Bounds on ground-state correlations in the Hubbard model on the Lieb lattice at n = 4/9

Spin-½ electrons move on an infinite two-dimensional lattice with sites A, B and C in each cell. Each cell's bonds, with the far end's cell offset in brackets, are A–B, A–C, B–A(1,0), C–A(0,1). Coordination numbers are 4 for A, and 2 for B and C.

  H = −Σ_bonds t T_ij + Σ_sites U d_i,

with T_ij = Σ_σ (c†_iσ c_jσ + h.c.), n_i = n_i↑ + n_i↓ and d_i = n_i↑ n_i↓. Here t = 1 and U = 4. There are n = 4/9 electrons per site, or 4/3 per cell, and e is the ground-state energy per site. What can be proved about ⟨d(A00)⟩ and ⟨S(A00)·S(B00)⟩, with S_i the spin at i, and about other local means, in any ground state averaged over the translations and point symmetries of H? Sites are named by position, so B10 is site B of cell (1,0).

Bounds and proved ranges are rounded outwards (lower ends down, upper ends up). Percentages and ratios come from the printed numbers.

Averaging also over spin rotations changes none of the means bounded here. The state's expectation values (moments) have the given density, and obey four more kinds of constraint. Minimizing and maximizing a mean over all symmetric moments that do so is a semidefinite program, whose dual certifies the range.

Positivity: ⟨O†O⟩ ≥ 0 for every O on one bond, and for all linear combinations of the following. Operators are taken from windows: those of radius 0 to 3, counted in bonds, around the site B00 hold 1, 3, 9 and 15 sites. The largest supplies c_i; b_i. That of radius 2 supplies S_i; {n_i, n_i²}; c_i c_i; c†_i c_j; c_i c_j; ñ_i c_j; S_i c_j; c†_i c_j c_j; S_i S_j. Here a pair i, j is a bond; ñ_i = n_i − 1; b_iσ = (2n_i,−σ − 1)c_iσ. Adjoints and all spin components are included. These involve 674 moments and give e ≥ −0.908.

Energy: a ground state lies below every trial state. Uncorrelated sites, filled at random so as to minimize just the on-site terms, have energy 0. A Hartree–Fock state with no appreciable local spins and about equal densities on equivalent sites gives e ≤ −0.783. Separate strips holding 11/12 of the bonds, in matrix-product states of bond dimension 120, give e ≤ −0.804. So the moments' energy is held below −0.804.

Stationarity: ⟨[H, O]⟩ = 0 for every number-conserving O. A search among O of low degree gave 24 independent equations with no new moments, raising the bound to −0.907. Examples follow. We write P_ij = c†_i↑ c†_i↓ c_j↓ c_j↑ + h.c., X_ij = Σ_σ (c†_iσ c_jσ + h.c.) n_i,−σ, Y_ij = Σ_σ (c†_iσ c_jσ + h.c.)(n_i,−σ − n_j,−σ)², S_ij = ½ c†_i σ c_j + h.c. (σ being the Pauli matrices) and R_kij = c†_k↑ c†_k↓ (c_i↓ c_j↑ + c_j↓ c_i↑) + h.c.
O = Σ_σ n_i,−σ c†_iσ c_jσ − h.c., with i = A10, j = B10, gives after merging equivalent terms
  4⟨d(A10)⟩ − ⟨n(A10) n(B10)⟩ + 4⟨S(A10)·S(B10)⟩ + 2⟨P(A10,B10)⟩ + 2⟨X(A10,B10)⟩ − 2⟨X(B10,A10)⟩ + 2⟨Y(A10,B10)⟩ + ⟨X(A10,A20)⟩ − ⟨n(A10) T(B10,C10)⟩ + 4⟨S(A10)·S(B10,C10)⟩ + 2⟨R(A10,B10,C10)⟩ − 0.5⟨n(A10) T(B00,B10)⟩ + 2⟨S(A10)·S(B00,B10)⟩ + ⟨R(A10,B00,B10)⟩ = 0.
Without stationarity, the moments found at the lowest and highest ⟨d(A00)⟩ make it −1.24 and 1.32.
O = Σ_σ c†_iσ c_jσ − h.c., with i = B10, j = A10, gives after merging equivalent terms
  −2⟨n(A10)⟩ + 2⟨n(B10)⟩ − 4⟨X(A10,B10)⟩ + 4⟨X(B10,A10)⟩ + 2⟨T(B10,C10)⟩ − ⟨T(A10,A20)⟩ + ⟨T(B00,B10)⟩ = 0.
Without stationarity, the moments found at the lowest and highest ⟨d(A00)⟩ make it 1.28 and −1.28.
O = Σ_σ n_i,−σ c†_iσ c_jσ − h.c., with i = B10, j = A10, gives after merging equivalent terms
  4⟨d(B10)⟩ − ⟨n(A10) n(B10)⟩ + 4⟨S(A10)·S(B10)⟩ + 2⟨P(A10,B10)⟩ − 2⟨X(A10,B10)⟩ + 2⟨X(B10,A10)⟩ + 2⟨Y(A10,B10)⟩ + 2⟨X(B10,C10)⟩ + ⟨X(B00,B10)⟩ − 0.5⟨n(B10) T(A10,A20)⟩ + 2⟨S(B10)·S(A10,A20)⟩ + ⟨R(B10,A10,A20)⟩ = 0.
Without stationarity, the moments found at the lowest and highest ⟨d(A00)⟩ make it −0.02 and −0.04.

Stability: the state is a ground state of H − μN for some chemical potential μ, so ⟨O†[H − μN, O]⟩ ≥ 0. This is imposed for linear combinations of one-site operators from the window of radius 2. Since μ is unknown, they have to conserve N. For Hermitian O it is the sum rule ⟨[O, [H, O]]⟩ ≥ 0:
  O = d(A00) gives 4⟨X(A00,B00)⟩ ≥ 0;
  O = n(A00) gives 4⟨T(A00,B00)⟩ ≥ 0.

The table has the proved ranges as constraints are added, and then as some are weakened again.
constraints | ⟨d(A00)⟩ | ⟨S(A00)·S(B00)⟩ | seconds
single bonds and energy | 0.000 to 0.274 | −0.274 to 0.041 | <0.1
positivity and energy | 0.000 to 0.146 | −0.115 to 0.005 | 2
+ stationarity | 0.016 to 0.085 | −0.106 to 0.003 | 3
+ stability | 0.016 to 0.085 | −0.106 to 0.003 | 3
all four, with the mean-field ceiling −0.783 | 0.012 to 0.092 | −0.110 to 0.010 | 3
no energy ceiling | 0.000 to 0.405 | −0.164 to 0.112 | 2
no energy ceiling and no stability | 0.000 to 0.487 | −0.164 to 0.112 | 2
For ⟨d(A00)⟩, stationarity narrows the range by 53%. With no ceiling it is 5.9 times as wide, and there stability cuts 17% of the range. For ⟨S(A00)·S(B00)⟩, stationarity narrows the range by 9.2%. With no ceiling it is 2.5 times as wide.

With all constraints, the proved ranges are these, beside uncertified values.
mean | bonds apart | proved range | best trial state | mean field
⟨n(A00)⟩ | 0 | 0.485 to 0.716 | 0.598 | 0.598
⟨n(B00)⟩ | 0 | 0.308 to 0.425 | 0.368 | 0.368
⟨d(A00)⟩ | 0 | 0.016 to 0.085 | 0.041 | 0.089
⟨d(B00)⟩ | 0 | 0.000 to 0.035 | 0.010 | 0.034
⟨T(A00,B00)⟩ | 1 | 0.623 to 0.749 | 0.665 | 0.744
⟨T(A00,A10)⟩ | 2 | −0.065 to 0.518 | 0.242 | 0.342
⟨T(B00,C00)⟩ | 2 | 0.059 to 0.492 | 0.303 | 0.359
⟨T(B00,B10)⟩ | 2 | −0.008 to 0.687 | 0.347 | 0.425
⟨S(A00)·S(B00)⟩ | 1 | −0.106 to 0.003 | −0.058 | −0.052
⟨S(B00)·S(B10)⟩ | 2 | −0.197 to 0.180 | −0.021 | −0.017
⟨S(B00)·S(C00)⟩ | 2 | −0.172 to 0.139 | −0.015 | −0.012
⟨S(A00)·S(A10)⟩ | 2 | −0.263 to 0.226 | −0.018 | −0.011
⟨n(A00) n(B00)⟩ | 1 | 0.092 to 0.245 | 0.162 | 0.151
⟨n(B00) n(B10)⟩ | 2 | 0.000 to 0.294 | 0.117 | 0.113
⟨n(B00) n(C00)⟩ | 2 | 0.000 to 0.270 | 0.122 | 0.119
⟨n(A00) n(A10)⟩ | 2 | 0.081 to 0.582 | 0.350 | 0.343

The sign of the spin correlation is left open for ⟨S(A00)·S(B00)⟩, ⟨S(B00)·S(B10)⟩, ⟨S(B00)·S(C00)⟩ and ⟨S(A00)·S(A10)⟩. The ranges prove, for instance, ⟨n(A00)⟩ > ⟨n(B00)⟩. They exclude the mean-field value of ⟨d(A00)⟩. The energy itself is known to 13% of the 0.804 gained over the uncorrelated sites: −0.907 ≤ e ≤ −0.804.